Necessary and sufficient conditions for the well r e^(−r) + 12e^(−3r) to bind

In the continuum in three dimensions, H = −∇² − g v(r) (ħ = 1, mass ½), with v(r) = r e^(−r) + 12e^(−3r). For angular momenta ℓ = 0, 1, 3, 5, 6, 7 and 10, bound the coupling at which the first bound state appears.

Bounds and their coefficients are rounded outwards (lower bounds down, sufficient couplings up). The table of lower bounds and the errors come from the printed numbers.

With t = ln r and λ = ℓ + ½, a sector binds exactly when some w(t), which stands for √r times the radial function, has ∫(w′² + λ²w²) dt < g∫q w² dt, where q = r²v. Hölder's inequality and the sharp Sobolev inequality on the line then require g^p I(p) ≥ C(2λ)^(2p−1), with I(p) = ∫q^p dt and C = p^p Γ(p)²/((p − 1)^(p−1) Γ(2p)) (Glaser–Martin–Grosse–Thirring). p = 1 is Bargmann's condition.

I(1) = ∫ [r²e^(−r) + 12r e^(−3r)] dr = 2 + 4/3 = 10/3 ≈ 3.33333, so g ≥ 3λ/5
I(5/4) = ∫ r^(3/2) (r e^(−r) + 12e^(−3r))^(5/4) dr ≈ 3.20439, so g ≥ 1.0157λ^(6/5)
I(3/2) = ∫ r²(r e^(−r) + 12e^(−3r))^(3/2) dr ≈ 3.13571, so g ≥ 1.1920λ^(4/3)
I(2) = ∫ [r⁵e^(−2r) + 24r⁴e^(−4r) + 144r³e^(−6r)] dr = 15/8 + 9/16 + 2/3 = 149/48 ≈ 3.10417, so g ≥ 1.3107λ^(3/2)
I(3) = ∫ [r⁸e^(−3r) + 36r⁷e^(−5r) + 432r⁶e^(−7r) + 1728r⁵e^(−9r)] dr = 4480/2187 + 36288/78125 + 311040/823543 + 2560/6561 ≈ 3.28082, so g ≥ 1.2995λ^(5/3)
I(4) = ∫ [r¹¹e^(−4r) + 48r¹⁰e^(−6r) + 864r⁹e^(−8r) + 6912r⁸e^(−10r) + 20736r⁷e^(−12r)] dr = 155925/65536 + 350/729 + 76545/262144 + 108864/390625 + 35/144 ≈ 3.67308, so g ≥ 1.2394λ^(7/4)
I(6) = ∫ [r¹⁷e^(−6r) + 72r¹⁶e^(−8r) + 2160r¹⁵e^(−10r) + 34560r¹⁴e^(−12r) + 311040r¹³e^(−14r) + 1492992r¹²e^(−16r) + 2985984r¹¹e^(−18r)] dr ≈ 5.08537, so g ≥ 1.1377λ^(11/6)
p → ∞ is Hardy's bound. q peaks at r ≈ 2.92, where dq/dr = −r²(r − 3)e^(−r) − 12r(3r − 2)e^(−3r) vanishes, and q ≤ 1.3589 gives g ≥ 0.73588λ².

The resulting lower bounds on g are:
ℓ | p = 1 | 5/4 | 3/2 | 2 | 3 | 4 | 6 | ∞
0 | 0.300 | 0.442 | 0.473 | 0.463 | 0.409 | 0.368 | 0.319 | 0.183
1 | 0.900 | 1.65 | 2.04 | 2.40 | 2.554 | 2.519 | 2.39 | 1.65
3 | 2.10 | 4.56 | 6.33 | 8.58 | 10.4 | 11.10 | 11.31 | 9.01
5 | 3.30 | 7.85 | 11.5 | 16.9 | 22.2 | 24.4 | 25.90 | 22.2
6 | 3.90 | 9.59 | 14.4 | 21.7 | 29.4 | 32.7 | 35.18 | 31.0
7 | 4.50 | 11.3 | 17.4 | 26.9 | 37.3 | 42.1 | 45.7 | 41.3
10 | 6.30 | 17.0 | 27.4 | 44.5 | 65.4 | 75.9 | 84.7 | 81.1

As v never rises, the s wave also needs √g ∫√v dr ≥ π/2 (Calogero–Cohn), and ∫√v dr ≈ 4.04479 gives g ≥ 0.150. Martin's s-wave condition is g² ∫v dr ∫r²v dr ≥ 1. Here ∫v dr = 1 + 4 = 5 and ∫r²v dr = 6 + 8/9 = 62/9 ≈ 6.88889, so g ≥ 0.170.

Any trial w gives a sufficient coupling, the left side's integral over the right's. Calogero's has a kink at r = R, and the Sobolev optimizers are smooth.
ℓ = 0: √min(r/R, R/r) with R = 2 gives 1/1.6774, or 0.597. √sech(ln(r/1.7)) gives (3π/8)/2.40926, or 0.4890.
ℓ = 1: min(r/R, R/r)^(3/2) with R = 2.6 gives 3/0.78220, or 3.84. sech²(3 ln(r/1.9)/4) gives (24/5)/1.82454, or 2.631.
ℓ = 3: min(r/R, R/r)^(7/2) with R = 2.8 gives 7/0.37241, or 18.8. sech⁵(7 ln(r/2.3)/10) gives (512/33)/1.33813, or 11.595.
ℓ = 5: min(r/R, R/r)^(11/2) with R = 2.9 gives 11/0.24248, or 45.4. sech⁵(11 ln(r/2.6)/10) gives (512/21)/0.919949, or 26.51.
ℓ = 6: min(r/R, R/r)^(13/2) with R = 2.9 gives 13/0.20622, or 63.1. sech⁸(13 ln(r/2.6)/16) gives (32768/935)/0.968751, or 36.18.
ℓ = 7: min(r/R, R/r)^(15/2) with R = 2.9 gives 15/0.17931, or 83.7. sech⁸(15 ln(r/2.7)/16) gives (98304/2431)/0.855782, or 47.253.
ℓ = 10: min(r/R, R/r)^(21/2) with R = 2.9 gives 21/0.12872, or 163.2. sech⁸(21 ln(r/2.8)/16) gives (688128/12155)/0.631747, or 89.62.

A validated node count gives the true thresholds, and relative errors are measured from the middle of its interval. The table has them for the better upper bound and for the best finite p above. Its last columns share out the latter's loss, unless that is negligible, between the two inequalities, in the true state (uncertified).
ℓ | between | upper bound's error | p | its error | Hölder's share | Sobolev's
0 | 0.48404 and 0.48405 | 1.0% | 3/2 | 2.3% | 70% | 30%
1 | 2.6104 and 2.6105 | 0.79% | 3 | 2.2% | 74% | 26%
3 | 11.5012 and 11.5013 | 0.82% | 6 | 1.7% | 70% | 30%
5 | 26.384 and 26.385 | 0.48% | 6 | 1.8% | 77% | 23%
6 | 36.039 and 36.040 | 0.39% | 6 | 2.4% | 77% | 23%
7 | 47.1650 and 47.1652 | 0.19% | 6 | 3.1% | 75% | 25%
10 | 89.366 and 89.367 | 0.28% | 6 | 5.2% | 71% | 29%